Building the Kantorovich potential of four electrons on 7 sites of a square lattice

A finite lattice model has four electrons, at most one per site. The sites are A (0,0), B (2,0), C (0,1), D (1,1), E (2,1), F (0,2), G (1,2):

  A   B
  C D E
  F G

The Coulomb pair energy 60/r is rounded to w = 60, 42, 30, 27, 21 at squared distances r² = 1, 2, 4, 5, 8. The mean occupations are ρ = A 0.95, B 0.95, C 0.45, D 0.5, E 0.7, F 0.2, G 0.25. A plan is a mixture of configurations (lists of occupied sites) with these means, and V is the least mean repulsion of any plan. No quantum state with these occupations has less.

The pair energies are
   B  C  D  E  F  G
A 30 60 42 27 30 27
B    27 42 60 21 27
C       60 30 60 42
D          60 42 60
E             27 42
F                60

Given any potential u on the sites, call a configuration's repulsion minus its sum of u its net energy. If c is the lowest of the 35 net energies, averaging gives V ≥ c + Σ u_i ρ_i. Start from the Hartree potential Σ_{j≠i} w_ij ρ_j, rounded: u = A 108, B 115, C 156, D 172, E 142, F 130, G 142. The lowest are BCDG, BCEG, with c = 258 − 115 − 156 − 172 − 142 = −327, so V ≥ −327 + 528.95 = 201.95.

If every lowest configuration has at most k electrons in a set S, but ρ(S) > k, raising u on S by δ gains δ(ρ(S) − k), until a fuller configuration ties. Each step scans many sets for an S with a large gain. It lists the configurations that are lowest, then one that ties with them soonest and its present net energy.
1. S = ABE has ρ = 2.6 but gets at most 2 from BCDG, BCEG. ABEF has 3 there, at 195 − 108 − 115 − 142 − 130 = −300, so δ = 27. Now u = (135, 142, 156, 172, 169, 130, 142), c = −381, V ≥ 218.15.
2. S = ABCD has ρ = 2.85 but gets 2 from ABEF, BCEG. ABDF has 3 there, at 207 − 135 − 142 − 172 − 130 = −372, so δ = 9. Now u = (144, 151, 165, 181, 169, 130, 142), c = −399, V ≥ 225.8.
3. S = ABCDE has ρ = 3.55 but gets 3 from ABDF, ABEF, BCEG. ABCE has 4 there, at 234 − 144 − 151 − 165 − 169 = −395, so δ = 4. Now u = (148, 155, 169, 185, 173, 130, 142), c = −411, V ≥ 228.
4. S = ABDEG has ρ = 3.35 but gets 3 from ABCE, ABDF, ABEF, BCEG. ABEG has 4 there, at 213 − 148 − 155 − 173 − 142 = −405, so δ = 6. Now u = (154, 161, 169, 191, 179, 130, 148), c = −429, V ≥ 230.1.
5. S = BDE has ρ = 2.15 but gets 2 from ABCE, ABDF, ABEF, ABEG, BCEG. ABDE has 3 there, at 261 − 154 − 161 − 191 − 179 = −424, so δ = 5. Now u = (154, 166, 169, 196, 184, 130, 148), c = −439, V ≥ 230.85.
6. S = ACDG has ρ = 2.15 but gets at most 2 from ABCE, ABDE, ABDF, ABEF, ABEG, BCEG. ABDG has 3 there, at 228 − 154 − 166 − 196 − 148 = −436, so δ = 3. Now u = (157, 166, 172, 199, 184, 130, 151), c = −445, V ≥ 231.3.
7. S = ACDEFG has ρ = 3.05 but gets 3 from ABCE, ABDE, ABDF, ABDG, ABEG, BCEG. ADEF has 4 there, at 228 − 157 − 199 − 184 − 130 = −442, so δ = 3. Now u = (160, 166, 175, 202, 187, 133, 154), c = −454, V ≥ 231.45.

The lowest configurations can now be mixed into ρ, and such a plan attains the bound:
probability | configuration | repulsion | sum of u
0.4 | ABCE | 30 + 60 + 27 + 27 + 60 + 30 = 234 | 688
0.15 | ABDE | 30 + 42 + 27 + 42 + 60 + 60 = 261 | 715
0.15 | ABDF | 30 + 42 + 30 + 42 + 21 + 42 = 207 | 661
0.15 | ABDG | 30 + 42 + 27 + 42 + 27 + 60 = 228 | 682
0.05 | ABEG | 30 + 27 + 27 + 60 + 27 + 42 = 213 | 667
0.05 | ADEF | 42 + 27 + 30 + 60 + 42 + 27 = 228 | 682
0.05 | BCEG | 27 + 60 + 27 + 30 + 42 + 42 = 228 | 682
Hence V = 0.4·234 + 0.15·261 + 0.15·207 + 0.15·228 + 0.05·213 + 0.05·228 + 0.05·228 = 231.45, which is 32.99 below the mean field, Σ_{i<j} w_ij ρ_i ρ_j ≈ 264.44. Relative to that 32.99, the gap was 89% initially, 17% after step 2, 4.1% after step 4 and 0.45% after step 6.